9 repelling beads joined by 12 springs

Classical beads a to i move in three dimensions. Each of the springs ab, ac, bc, bh, cd, ci, de, ef, eg, ei, fg, fh has the energy r²/2, and each of the 36 pairs of beads adds −ln r, r being their distance. Springs can cross. Enclose the lowest energy E₀.

Bounds are rounded outwards (lower ones down, upper ones up), the best c down, and energies in other dimensions up. Gaps come from the printed bounds.

For any w > 0, −ln r ≥ m(w) − wr²/2 with m = (1 + ln w)/2, and equality at w = 1/r². Giving each pair a weight w leaves Σ m(w) plus a quadratic form in the positions, with the matrix Ω = L − L(w), where L is the springs' graph Laplacian and L(w) that of the weights. So Ω ⪰ 0 proves E₀ ≥ Σ m(w).

Equal weights. The degrees are 2, 3, 4, 2, 4, 3, 2, 2, 2, and det(λ − L) = λ(λ − 2)²(λ³ − 9λ² + 23λ − 13)(λ³ − 11λ² + 35λ − 27). Its lowest nonzero root, 0.78568, must cover the eigenvalue 9w of L(w), so w = 0.08729 (rounded down) and E₀ ≥ −25.90.

Paths. There are 12, 15, 8, 1 pairs at graph distances D = 1, 2, 3, 4. Try w = c/D². By Cauchy–Schwarz a pair's r² is at most D times the sum of r² along a shortest path, so it loads each spring there by c/D, shared equally among such paths. The loads, divided by c, are
bh fh: 1 + 3/2 + (11/3)/3 + (1/3)/4 = 3.8056
cd ci de ei: 1 + 3/2 + (13/6)/3 + (1/3)/4 = 3.3056
bc ef: 1 + 3/2 + 2/3 = 3.1667
ac eg: 1 + 2/2 + 1/3 + (2/3)/4 = 2.5
ab fg: 1 + 1/2 + 1/3 + (1/3)/4 = 1.9167
Loads up to 1 keep Ω ⪰ 0, so c ≈ 0.2628. The unrounded c gives m ≈ −0.1682, −0.8614, −1.2668, −1.5545 and E₀ ≥ −26.63. Testing Ω directly allows c = 0.3742, for −20.27.

Free weights. E is convex in the Gram matrix of the beads, so its minimum in 8 dimensions is easy to find, and its unrounded distances give the best w, here rounded down.
pairs | D | r | w | m
ab fg | 1 | 1.351 | 0.548 | 0.1993
ac eg | 1 | 1.622 | 0.379 | 0.0149
bc ef | 1 | 1.649 | 0.367 | −0.0012
bh fh | 1 | 2.052 | 0.237 | −0.2198
cd ci de ei | 1 | 1.818 | 0.302 | −0.0987
ad ai dg gi | 2 | 3.366 | 0.0882 | −0.7141
ah gh | 2 | 3.393 | 0.0868 | −0.7221
bd bi df fi | 2 | 3.079 | 0.105 | −0.6269
bf | 2 | 3.628 | 0.0759 | −0.7892
ce | 2 | 2.955 | 0.114 | −0.5858
ch eh | 2 | 2.968 | 0.113 | −0.5902
di | 2 | 1.473 | 0.46 | 0.1117
ae cg | 3 | 4.440 | 0.0507 | −0.9909
af bg | 3 | 4.774 | 0.0438 | −1.0641
be cf | 3 | 3.666 | 0.0744 | −0.7991
dh hi | 3 | 3.417 | 0.0856 | −0.7290
ag | 4 | 5.780 | 0.0299 | −1.2549
Ω has the diagonal 0.685, 1.444, 2.298, 0.464, 2.298, 1.444, 0.685, 0.955, 0.464, and exact elimination finds only the positive pivots 0.685, 1.15, 0.787, 0.149, 0.05, 0.956, 0.004, 0.002. So E₀ ≥ −18.082. Weights of 14 digits (<0.01 s) give −18.047963, and with the best of 150 descents in 3D,
−18.047963 ≤ E₀ ≤ −18.047962.

Relative to the spring energy, which the virial theorem fixes at 18, the gap is 44% with equal weights, 48% with paths, 12% with the best c and under 0.0001% with free weights. The relaxed optimum spans 3 dimensions (numerically), with Σx² = 27.7, 10.4, 1.08 along its principal axes. The best energies found in 1D (−12.6903) and in 2D (−17.7417) obey the same bound.